Bounds on the charge gap of a C₁₂H₁₂ hydrocarbon with one square in the extended Hubbard model

The molecule is C₁₂H₁₂, with the SMILES C=CC(=C)C=C1C(=C)C(=C)C1=C. Its 12 carbons, numbered in that order, have one π orbital each, and the 12 bonds are 1–2–3–4, 5–6–7–8, 9–10, 11–12, 3–5, 6–11, 7–9 and 9–11. The Hamiltonian is H = −t Σ hᵢⱼ + U Σ nᵢ↑nᵢ↓ + V Σ (nᵢ − 1)(nⱼ − 1), where hᵢⱼ = Σσ (c†ᵢσ cⱼσ + h.c.) hops along a bond. Here t = 1, U = 6 and V = 1.5 on the bonds, so energies are in units of t.

E(N) is the lowest energy of this finite lattice model with N π electrons and any spin. We bound Δ = E(13) + E(11) − 2E(12), the model's ionization energy less its electron affinity.

Bounds are rounded outwards (lower ones down, upper ones up). Differences and percentages come from the printed numbers.

The Hückel levels are ±2.4470, ±1.8585, ±1 (twice), ±0.6715 and ±0.3275, so 12 free electrons close a shell below a gap of 0.6550. Atom by atom, the frontier orbitals are (0.17, 0.06, −0.16, −0.48, 0.37, 0.28, −0.14, −0.42, 0.10, 0.31, −0.14, −0.42) at −0.3275 and (0.17, −0.06, −0.16, 0.48, −0.37, 0.28, 0.14, −0.42, 0.10, −0.31, 0.14, −0.42) at 0.3275. The interaction alone is least for occupations such as 111111111110, 111111111111 and 211111111111, with 11, 12 and 13 electrons. The graph is bipartite, so particle–hole symmetry gives E(13) = E(11) + 6.

energy | N = 11 | N = 12 | N = 13 | second difference
free electrons | −14.2815 | −14.6090 | −14.2815 | 0.6550
least interaction energy | 0 | 0 | 6 | 6
best determinant found (upper bounds) | −5.941 | −4.831 | 0.059 | 3.780
Lanczos vector (upper bounds) | −7.479 | −6.062 | −1.479 | 3.166

The Lanczos vectors have spins 1/2, 0 and 1/2. To prove Δ > 0, lower bounds on E(11) and E(13) must add up to more than 2×(−6.062) = −12.124. For each N we minimize ⟨H⟩ over moments for which ⟨A†B⟩ is a positive semidefinite matrix and ⟨A†(Σnᵢ − N)⟩ = 0, averaging over the symmetry (7↔11, 8↔12), and verify the dual solution in interval arithmetic. For N = 11 and 13 every multiplet has a member with total Sᶻ = ½, so that is fixed too. Rung 0 draws A and B from 1, cᵢσ, nᵢ, nᵢ↑nᵢ↓, cᵢ↑cᵢ↓ and the spins Sᵢ, and each later rung adds a family, all together with adjoints, spin-rotated images and i ↔ j.

rung | added | most moments | seconds | E(11) ≥ | E(12) ≥ | E(13) ≥ | Δ ≥ | Δ ≤
0 | – | 648 | 0.9 | −15.562 | −14.609 | −9.562 | −13.000 | 20.260
1 | nᵢ↓cᵢ↑ on the 12 atoms | 932 | 1.5 | −11.489 | −9.182 | −5.489 | −4.854 | 9.406
2 | c†ᵢσ cⱼσ′ and cᵢσ cⱼσ′ on the 12 bonds | 2330 | 19 | −9.214 | −7.151 | −3.214 | −0.304 | 5.344
3 | Sᶻᵢcⱼ↑ + S⁻ᵢcⱼ↓ on the 12 bonds | 3196 | 35 | −8.814 | −6.667 | −2.814 | 0.496 | 4.376

Rung 3 is the first to prove Δ > 0. By the last, 12 electrons are favoured over both 11 and 13 for every chemical potential between −6.062 + 8.814 = 2.752 and −2.814 + 6.062 = 3.248. The last brackets on the three energies are 1.335, 0.605 and 1.335 wide, which makes that on Δ 3.880 wide, or 123% of the trial states' |Δ|.

Rung 2 gives these bounds when it is told less about the sector.

rung 2 with | E(11) ≥ | E(12) ≥ | E(13) ≥ | Δ ≥ | Δ ≤
no condition on Sᶻ | −9.287 | −7.151 | −3.287 | −0.450 | 5.344
only ⟨Σnᵢ⟩ = N | −9.287 | −7.151 | −3.287 | −0.450 | 5.344

These are some of the last rung's uncertified moments, with the symmetry-averaged trial states' in brackets.

moment | N = 11 | N = 12 | N = 13
⟨n₁⟩ | 0.944 (0.966) | 1.000 (1.000) | 1.056 (1.034)
⟨n₂⟩ | 0.939 (0.977) | 1.000 (1.000) | 1.061 (1.023)
⟨n₃⟩ | 0.904 (0.910) | 1.000 (1.000) | 1.096 (1.090)
⟨n₄⟩ | 0.930 (0.925) | 1.000 (1.000) | 1.070 (1.075)
⟨n₅⟩ | 0.897 (0.856) | 1.000 (1.000) | 1.103 (1.144)
⟨n₆⟩ | 0.900 (0.833) | 1.000 (1.000) | 1.100 (1.167)
⟨n₇⟩ | 0.910 (0.919) | 1.000 (1.000) | 1.089 (1.081)
Σ⟨nᵢ↑nᵢ↓⟩ | 0.722 (0.830) | 0.992 (0.953) | 1.722 (1.830)

For other values of V rung 2 gives:

V | E(11) | E(12) | E(13) | Δ ≥ | trial Δ | Δ ≤
0 | [−7.731, −6.374] | [−5.974, −4.939] | [−1.731, −0.374] | 0.416 | 3.130 | 5.200
0.75 | [−8.388, −6.849] | [−6.488, −5.444] | [−2.388, −0.849] | 0.112 | 3.190 | 5.278
3 | [−12.667, −10.074] | [−10.222, −8.094] | [−6.667, −4.074] | −3.146 | 2.040 | 6.296
6 | [−39.181, −37.685] | [−37.861, −37.657] | [−33.181, −31.685] | 2.952 | 5.944 | 6.352